How much frustration a ferromagnet on the square-hexagon-dodecagon lattice with the short diagonals of its dodecagons survives, J = (−1, −1, −0.25, J₄)

Spins 1/2 sit on the infinite square-hexagon-dodecagon lattice with the short diagonals of its dodecagons. Its 2D cell has twelve sites (A1 to A12), and A9(1,0) is A9 shifted by (1,0) cells. Each cell's 30 bonds form four symmetry classes:
class 1, J₁ = −1: A1–A9(1,0), A2–A12(1,0), A3–A11(1,−1), A4–A10(0,1), A5–A6(−1,1), A7–A8(0,−1) (making dimers)
class 2, J₂ = −1: A1–A2, A3–A6, A4–A8, A5–A11, A7–A10, A9–A12 (making dimers)
class 3, J₃ = −0.25: A1–A3, A2–A8, A4–A11, A5–A12, A6–A7, A9–A10 (making dimers)
class 4, J₄ > 0: A1–A6, A1–A8, A2–A3, A2–A4, A3–A7, A4–A5, A5–A9, A6–A10, A7–A9, A8–A11, A10–A12, A11–A12 (short diagonals, making hexagons)
H = Σ J Sᵢ·Sⱼ counts each bond once, with ħ = 1. Bound J₄*, the largest J₄ at which the fully polarized state is a ground state.

Bounds are rounded outwards (lower ones down, upper ones up), and a tiny safety margin can shift even round values. Gaps come from the printed bounds.

Let p₁, p₂, p₃, p₄ average the singlet projector Π = 1/4 − S·S by class. A cell's energy exceeds the polarized state's by 6p₁ + 6p₂ + 1.5 p₃ − 12J₄p₄. Three spins obey aΠ₁₂ + bΠ₂₃ ≥ Π₁₃/(1/a + 1/b) for a, b > 0, like conductances in series. The path A1–A3–A6 spans a class-4 bond. Sharing each ferromagnetic coupling among that path's symmetry copies gives 1/2 to its one class-2 bond and 1/8 to its one class-3 bond. So J₄* ≥ 1/(2 + 8) = 1/10.

To test magnons of long wavelength, tilt the spins by small angles proportional to u = 0, 1, 0, 6, 11, 1, 5, 5, 10, 6, 10, 11 on A1, A2, A3, A4, A5, A6, A7, A8, A9, A10, A11, A12, growing by −10 and 0 per cell along the axes. A bond's Π is then proportional to (Δu)², and by class Σ(Δu)² is 0, 6 × 1² = 6, 4 × 4² = 64 and 4 × 1² + 8 × 5² = 204. So J₄* ≤ (6 + 0.25 × 64)/204 = 11/102 < 0.108.

Each of these optimized states lies below the polarized one for J₄ over its entry, by interval arithmetic.
state | J₄* ≤
two magnons over 3000 nearby relative positions, with Bloch phases (0°, 0°) per cell | 0.105
24 unentangled spins, repeated by (1,0) (1,−2), with p₄ = 0.17 | 0.114
two 12-site clusters, repeated by (1,0) (1,−2), with p₄ = 0.17 | 0.111
one 12-site cluster joined by three 4-site gates, repeated by (1,0) (0,1), with p₄ = 0.39 | 0.115
A search for compact bound states of three or four magnons found none that beats one magnon.

Spread the coefficients of 6p₁ + 6p₂ + 1.5 p₃ − 12J₄p₄ over a cluster to make an operator W, perhaps with added terms whose weights cancel over equivalent places. If W ≥ 0, then summing its symmetry copies shows that no state lies below the polarized one, so J₄* ≥ J₄. Here are six of 50 clusters tried with tuned weights, each the best trade-off of bound and simplicity in its size range, except IV, picked as a weaker contrast:
I, a class-1 bond with four of its eight neighbours: A1, A9(1,0), A3, A10(1,0), A6, A7(1,0)
II, a hexagon with two of its 14 neighbours: A1, A8, A7(0,1), A6(0,1), A5(1,0), A9(1,0), A2, A12(1,0)
III, a hexagon with five of its twelve neighbours: A1, A3, A11(1,−1), A4(1,−1), A10(1,0), A9(1,0), A2, A12(1,0), A8(1,−1), A7(1,0), A5(1,−1)
IV, a square with its eight neighbours: A1, A2, A12(1,0), A9(1,0), A3, A8, A5(1,0), A10(1,0), A4, A6, A7(1,0), A11(1,0)
V, a hexagon with seven of its twelve neighbours: A1, A3, A11(1,−1), A4(1,−1), A10(1,0), A9(1,0), A2, A12(1,0), A8(1,−1), A7(1,0), A5(1,−1), A6, A5(1,0)
VI, a hexagon with eight of its 14 neighbours: A1, A8, A7(0,1), A6(0,1), A5(1,0), A9(1,0), A2, A12(1,0), A4, A11(1,0), A3(0,1), A10(0,1), A3, A10(1,0)
The table has the best J₄ at which a search by Newton's method certified each, to 0.001, with the number of free weights in brackets.
cluster | sites | equal weights | tuned weights | added pair terms | added four-site terms | gap relative to 0.105 | seconds
I | 6 | 0.099 | none free | none free | none free | 5.7% | 0.1
II | 8 | 0.071 | 0.101 (3) | 0.102 (6) | 0.102 (21) | 2.9% | 0.9
III | 11 | 0.086 | 0.102 (14) | 0.102 (42) | not run | 2.9% | 2
IV | 12 | 0.096 | 0.099 (2) | none free | not run | 5.7% | 4
V | 13 | 0.092 | 0.102 (19) | 0.102 (57) | not run | 2.9% | 12
VI | 14 | 0.086 | 0.102 (10) | 0.102 (28) | not run | 2.9% | 13

At J₄ = 0.1, number the sites of II from 1 to 8 and share out these weights evenly:
Π, class 1, total 6: 2.13 over 1–6; 1.11 over 2–3, 4–5; 2.76 over 7–8
Π, class 2, total 6: 6 over 1–7, 6–8
Π, class 3, total 1.5: 1.53 over 2–7, 5–8; −0.03 over 3–4
Π, class 4, total −1.2: −1.2 over 1–2, 5–6
Interval Cholesky factorization proves W ≥ 0.0028 outside the polarized multiplet, where it vanishes, so J₄* ≥ 0.1. The table's 0.101 comes from a separate certificate at that J₄, with the weights tuned to seven decimals.

The best lower bound is the table's entry for II with added pair terms, whose certificate isn't printed. So 0.102 ≤ J₄* ≤ 0.105.